A sum of squares for a p-wave superconductor on a tree of six sites

The c are fermion operators, and n = c†c. The number of particles is free. Enclose the lowest eigenvalue E₀ of
  (a) H = (c₂c₁ + c₃c₂ + 2c₄c₂ + c₅c₄ + c₆c₄ − c†₁c₂ − c†₂c₃ − c†₂c₄ − c†₄c₅ − c†₄c₆ + h.c.)
  (b) H = n₁ + n₃ + n₅ + n₆ + (c₂c₁ + c₃c₂ + c₄c₂ + c₅c₄ + c₆c₄ − c†₁c₂ − c†₂c₃ − 2c†₂c₄ − 2c†₄c₅ − 2c†₄c₆ + h.c.)

Bounds are rounded outwards (lower ones down, upper ones up). Unless stated otherwise, percentages come from the rounded numbers as printed.

(a) The aim is to write the energy as a constant plus squares A†A, whose means cannot be negative. H is unchanged by complex conjugation and the site permutation (5 6). Average the ground state over the group that these generate, and write ≃ between operators that then have equal means. Then H ≃ 2c₂c₁ + 2c₃c₂ + 4c₄c₂ + 4c₅c₄ − 2c†₁c₂ − 2c†₂c₃ − 2c†₂c₄ − 4c†₄c₅. Take
  A₁ = 6c₁ − 6c₂ − c₄ + 6c†₁ + 6c†₂ − c†₄
    A₁†A₁ = 73 + (72c₂c₁ + 12c₄c₂ − 72c†₁c₂ + 12c†₂c₄ + h.c.) ≃ 73 + 144c₂c₁ + 24c₄c₂ − 144c†₁c₂ + 24c†₂c₄
  A₂ = c₂ + 4c₄ − 3c₅ − 3c₆ − c†₂ + 4c†₄ + 3c†₅ + 3c†₆
    A₂†A₂ = 35 + (8c₄c₂ + 24c₅c₄ + 24c₆c₄ + 8c†₂c₄ − 24c†₄c₅ − 24c†₄c₆ + h.c.) ≃ 35 + 16c₄c₂ + 96c₅c₄ + 16c†₂c₄ − 96c†₄c₅
  A₃ = 3c₂ − 2c₃ − 3c₄ + 3c†₂ + 2c†₃ + 3c†₄
    A₃†A₃ = 22 + (12c₃c₂ + 18c₄c₂ − 12c†₂c₃ − 18c†₂c₄ + h.c.) ≃ 22 + 24c₃c₂ + 36c₄c₂ − 24c†₂c₃ − 36c†₂c₄
Let W = A₁†A₁ + 3A₂†A₂ + 6A₃†A₃, and compare it with the energy term by term:
operator | coefficient in W | in 72H
c†₁c₂ | −144 | −144
c†₂c₃ | 6·(−24) = −144 | −144
c†₂c₄ | 24 + 3·16 + 6·(−36) = −144 | −144
c†₄c₅ | 3·(−96) = −288 | −288
c₂c₁ | 144 | 144
c₃c₂ | 6·24 = 144 | 144
c₄c₂ | 24 + 3·16 + 6·36 = 288 | 288
c₅c₄ | 3·96 = 288 | 288
1 | 73 + 3·35 + 6·22 = 310 | 0
So 72H ≃ W − 310. As ⟨W⟩ ≥ 0, E₀ ≥ −155/36 ≥ −4.3056.

For an upper bound, take the state (unnormalized; a ket lists its sites' occupations, and its own creation operators stand in the order of those sites):
  7|100000⟩ + 5|010000⟩ + 6|000100⟩ + 5|000010⟩ + 5|000001⟩ − 7|110100⟩ − 4|110010⟩ − 4|110001⟩ − 4|100110⟩ − 4|100101⟩ − 5|010110⟩ − 5|010101⟩ on sites 1, 2, 3, 4, 5 and 6, with ⟨c†₁c₂⟩ = 75/323, ⟨c†₂c₃⟩ = ⟨c₃c₂⟩ = 0, ⟨c†₂c₄⟩ = 62/323, ⟨c†₄c₅⟩ = ⟨c†₄c₆⟩ = 58/323, ⟨c₂c₁⟩ = −82/323, ⟨c₄c₂⟩ = −99/323, ⟨c₅c₄⟩ = ⟨c₆c₄⟩ = −53/323
This gives −2·(75/323) − 2·(62/323) − 4·(58/323) = −506/323 from the hopping and 2·(−82/323) + 4·(−99/323) + 4·(−53/323) = −772/323 from the pairing. So ⟨H⟩ = −1278/323 ≤ −3.9566.

Hence −4.3056 ≤ E₀ ≤ −3.9566, a gap of 8.8% of the energy that the trial state gains by hopping and pairing (3.957). Numerically (uncertified) E₀ ≈ −4.2682, so the upper bound has 89% of the slack. Of the unrounded lower bound's slack in the ground state, in shares rounded to add up, the squares in turn hold 2%, 16%, 82%.

(b) Average as before. Then H ≃ n₁ + n₃ + 2n₅ + 2c₂c₁ + 2c₃c₂ + 2c₄c₂ + 4c₅c₄ − 2c†₁c₂ − 2c†₂c₃ − 4c†₂c₄ − 8c†₄c₅. Take
  A₁ = 3c₁ − 2c₂ + c†₁ + 2c†₂
    A₁†A₁ = 5 + 8n₁ + (8c₂c₁ − 8c†₁c₂ + h.c.) ≃ 5 + 8n₁ + 16c₂c₁ − 16c†₁c₂
  A₂ = 4c₂ − 9c₃ − 4c₆ + 3c†₂ + 3c†₃ + c†₄
    A₂†A₂ = 19 + 7n₂ + 72n₃ − n₄ + 16n₆ + (39c₃c₂ + 4c₄c₂ + 12c₆c₂ − 9c₄c₃ + 12c₆c₃ + 4c₆c₄ − 45c†₂c₃ − 3c†₂c₄ − 16c†₂c₆ − 3c†₃c₄ + 36c†₃c₆ + h.c.) ≃ 19 + 7n₂ + 72n₃ − n₄ + 16n₅ + 78c₃c₂ + 8c₄c₂ + 24c₅c₂ − 18c₄c₃ + 24c₅c₃ + 8c₅c₄ − 90c†₂c₃ − 6c†₂c₄ − 32c†₂c₅ − 6c†₃c₄ + 72c†₃c₅
  A₃ = c₂ + 5c₄ − 12c₅ + 5c†₂ + c†₃ + 11c†₄ + 6c†₅ + 6c†₆
    A₃†A₃ = 219 − 24n₂ − n₃ − 96n₄ + 108n₅ − 36n₆ + (c₃c₂ − 14c₄c₂ + 66c₅c₂ + 6c₆c₂ − 5c₄c₃ + 12c₅c₃ + 162c₅c₄ + 30c₆c₄ − 72c₆c₅ − 5c†₂c₃ − 50c†₂c₄ − 42c†₂c₅ − 30c†₂c₆ − 11c†₃c₄ − 6c†₃c₅ − 6c†₃c₆ − 126c†₄c₅ − 66c†₄c₆ − 36c†₅c₆ + h.c.) ≃ 219 − 24n₂ − n₃ − 96n₄ + 72n₅ + 2c₃c₂ − 28c₄c₂ + 144c₅c₂ − 10c₄c₃ + 24c₅c₃ + 384c₅c₄ − 10c†₂c₃ − 100c†₂c₄ − 144c†₂c₅ − 22c†₃c₄ − 24c†₃c₅ − 384c†₄c₅ − 72c†₅c₆
  A₄ = 8c₂ − 2c₃ − 10c₄ + 6c₅ + 6c₆ + 7c†₂ + 2c†₃ + 3c†₄
    A₄†A₄ = 62 + 15n₂ + 91n₄ + 36n₅ + 36n₆ + (30c₃c₂ + 94c₄c₂ − 42c₅c₂ − 42c₆c₂ + 14c₄c₃ − 12c₅c₃ − 12c₆c₃ − 18c₅c₄ − 18c₆c₄ − 30c†₂c₃ − 101c†₂c₄ + 48c†₂c₅ + 48c†₂c₆ + 14c†₃c₄ − 12c†₃c₅ − 12c†₃c₆ − 60c†₄c₅ − 60c†₄c₆ + 36c†₅c₆ + h.c.) ≃ 62 + 15n₂ + 91n₄ + 72n₅ + 60c₃c₂ + 188c₄c₂ − 168c₅c₂ + 28c₄c₃ − 48c₅c₃ − 72c₅c₄ − 60c†₂c₃ − 202c†₂c₄ + 192c†₂c₅ + 28c†₃c₄ − 48c†₃c₅ − 240c†₄c₅ + 72c†₅c₆
Let W = 10A₁†A₁ + A₂†A₂ + A₃†A₃ + A₄†A₄:
operator | in W | in 80H
c†₁c₂ | 10·(−16) = −160 | −160
c†₂c₃ | −90 − 10 − 60 = −160 | −160
c†₂c₄ | −6 − 100 − 202 = −308 | −320
c†₄c₅ | −384 − 240 = −624 | −640
c₂c₁ | 10·16 = 160 | 160
c₃c₂ | 78 + 2 + 60 = 140 | 160
c₄c₂ | 8 − 28 + 188 = 168 | 160
c₅c₄ | 8 + 384 − 72 = 320 | 320
n₁ | 10·8 = 80 | 80
n₃ | 72 − 1 = 71 | 80
n₅ | 16 + 72 + 72 = 160 | 160
n₂ | 7 − 24 + 15 = −2 | 0
c†₂c₅ | −32 − 144 + 192 = 16 | 0
c†₃c₅ | 72 − 24 − 48 = 0 | 0
c₄c₃ | −18 − 10 + 28 = 0 | 0
c₅c₂ | 24 + 144 − 168 = 0 | 0
c₅c₃ | 24 + 24 − 48 = 0 | 0
c†₃c₄ | −6 − 22 + 28 = 0 | 0
n₄ | −1 − 96 + 91 = −6 | 0
c†₅c₆ | −72 + 72 = 0 | 0
1 | 10·5 + 19 + 219 + 62 = 350 | 0
So 80H ≃ W − 350 + 2n₂ + 9n₃ + 6n₄ + 20c₃c₂ − 8c₄c₂ − 12c†₂c₄ − 16c†₂c₅ − 16c†₄c₅. As ⟨W⟩ ≥ 0 and products of n's have means in [0, 1] and the other terms in [−½, ½], E₀ ≥ (−350 − 10 − 4 − 6 − 8 − 8)/80 = −4.825.

For an upper bound, take the state:
  3|000000⟩ − 2|110000⟩ − 4|100100⟩ − 2|100010⟩ − 2|100001⟩ − 6|010100⟩ − 4|010010⟩ − 4|010001⟩ − 3|001100⟩ − 2|000110⟩ − 2|000101⟩ + 2|111100⟩ on sites 1, 2, 3, 4, 5 and 6, with ⟨c†₁c₂⟩ = 20/63, ⟨c†₂c₃⟩ = 1/7, ⟨c†₂c₄⟩ = ⟨n₅⟩ = ⟨n₆⟩ = 4/21, ⟨c†₄c₅⟩ = ⟨c†₄c₆⟩ = ⟨n₁⟩ = 16/63, ⟨c₂c₁⟩ = −2/21, ⟨c₃c₂⟩ = −4/63, ⟨c₄c₂⟩ = −1/7, ⟨c₅c₄⟩ = ⟨c₆c₄⟩ = −1/21, ⟨n₃⟩ = 13/126
This gives −2·(20/63) − 2·(1/7) − 4·(4/21) − 8·(16/63) = −26/7 from the hopping, 2·(−2/21) + 2·(−4/63) + 2·(−1/7) + 4·(−1/21) = −50/63 from the pairing and 16/63 + 13/126 + 2·(4/21) = 31/42 from the site terms. So ⟨H⟩ = −475/126 ≤ −3.7698.

Hence −4.825 ≤ E₀ ≤ −3.7698, a gap of 23% of the energy that the trial state gains by hopping and pairing (4.508). Numerically E₀ ≈ −4.3554, so the upper bound has 55% of the slack. The squares hold 4%, 7%, 3%, 7%, and the leftover terms 79%.